Bounds from concavity in the extended Hubbard model on a branched chain with three sites per cell at n = 1

Spin-½ electrons move on an infinite one-dimensional lattice with sites A, B and C in each cell. Each cell's bonds, with the far end's cell offset in brackets, are of three types:
  α: A–B
  β: A–C
  γ: B–B(1)
Coordination numbers are 2 for A, 3 for B, and 1 for C.

  H = Σ_bonds [−t T_ij + V q_i q_j] + Σ_sites (U/2) q_i²,

with T_ij = Σ_σ (c†_iσ c_jσ + h.c.) and q_i = n_i − 1. Here t = 1, V = 1.5 and U = 3. There is n = 1 electron per site, and e is the ground-state energy per site. What do energy bounds at other values of U prove about w = ⟨∂H/∂U⟩ per site, in any ground state at U = 3?

Bounds on e and w are rounded outwards (lower ones down, upper ones up). Gaps come from the printed numbers.

Here w = (1/6)⟨q_i² on A⟩ + (1/6)⟨q_i² on B⟩ + (1/6)⟨q_i² on C⟩, averaged over equivalent terms. The ground state at U = 3 is a trial state at any other U, so e(U) ≤ e(3) + (U − 3)w. A lower bound at a larger U therefore limits w from below, and one at a smaller U from above.

Lower bounds come from Anderson's argument. In a symmetry-averaged state equivalent terms have equal means, so one cell of H has the same mean as any cluster operator h with the same total coefficient for each type of term. That mean is at least the lowest level of h over all particle numbers. The coefficients are optimized on the sites A0 B0 C0 B1, and then on B0 A1 B1 C1 A2 B2 C2 B3, there with T_ij and S_i·S_j allowed on further pairs (S_i the spin at i), in 5 s a point. Sites are named by position, so B1 is site B of cell 1. Upper bounds are from matrix-product states of bond dimension up to 56. The gap between the two is given relative to the energy that the upper bound gains over uncorrelated sites, filled at random so as to minimize just the on-site terms. These have energy 0.

At U = 3, with sites numbered from 1 as listed, the coefficients on four sites round to
  h = −T_12 − T_13 − T_24 + 1.5 q_1² + 1.2 q_2² + 0.3 q_4² + 1.5 q_3² + 1.5 q_1 q_2 + 1.5 q_1 q_3 + 1.5 q_2 q_4.
With 0, 1, 2, … electrons the lowest levels are about 9.00, 3.31, −0.70, −2.73, −3.807, −2.73, −0.70, 3.31, 9.00. The proved minimum gives e ≥ −3.8072/3 ≥ −1.270.

At U = 6, the coefficients on four sites round to
  h = −T_12 − T_13 − T_24 + 3 q_1² + 3.16 q_2² − 0.16 q_4² + 3 q_3² + 1.5 q_1 q_2 + 1.5 q_1 q_3 + 1.5 q_2 q_4.
The levels are about 13.50, 6.16, 1.00, −1.64, −2.410, −1.64, 1.00, 6.16, 13.50. The proved minimum gives e ≥ −2.4101/3 ≥ −0.804.

The table's other lower bounds, including all those on 8 sites, come from separate certificates that are not shown. Unless stated otherwise, what follows uses the better lower bound in each row.
U | lower bound, 4 sites | lower bound, 8 sites | upper bound | gap
0 | −2.153 | −1.921 | – | –
0.75 | −1.885 | −1.627 | – | –
1.5 | −1.650 | −1.368 | −1.327 | 3.1%
2.25 | −1.445 | −1.151 | – | –
3 | −1.270 | −0.975 | −0.903 | 8.0%
4.5 | −0.998 | −0.720 | – | –
6 | −0.804 | −0.552 | −0.513 | 7.6%
9 | −0.558 | −0.362 | – | –
12 | −0.418 | −0.265 | – | –

The chords from U = 3 are:
  to 0: w ≤ (−0.903 + 1.921)/3 ≤ 0.340
  to 0.75: w ≤ (−0.903 + 1.627)/2.25 ≤ 0.322
  to 1.5: w ≤ (−0.903 + 1.368)/1.5 ≤ 0.310
  to 2.25: w ≤ (−0.903 + 1.151)/0.75 ≤ 0.331
  to 4.5: w ≥ (−0.720 + 0.903)/1.5 ≥ 0.122
  to 6: w ≥ (−0.552 + 0.903)/3 ≥ 0.117
  to 9: w ≥ (−0.362 + 0.903)/6 ≥ 0.090
  to 12: w ≥ (−0.265 + 0.903)/9 ≥ 0.070
So 0.122 ≤ w ≤ 0.310, from U = 4.5 and 1.5. The trial state has 0.202 (uncertified). With four sites the range is 0.057 to 0.417. The short chord to 2.25 is not the best, and over so small a step the gap 0.072 amounts to 0.096 in w.

At U = 1.5 the best chords go to 2.25 and 0: w ≥ (−1.151 + 1.327)/0.75 ≥ 0.234 and w ≤ (−1.327 + 1.921)/1.5 ≤ 0.396, against 0.346 in the trial state.
At U = 6 the best chords go to 9 and 4.5: w ≥ (−0.362 + 0.513)/3 ≥ 0.050 and w ≤ (−0.513 + 0.720)/1.5 ≤ 0.138, against 0.082 in the trial state.
Thus w falls by at least 0.096 from U = 1.5 to 6. Concavity also fills in the table: e(3.75) is at least the average of −0.975 and −0.720, so at least −0.848, and at most −0.903 + 0.75 × (0.310) ≤ −0.670.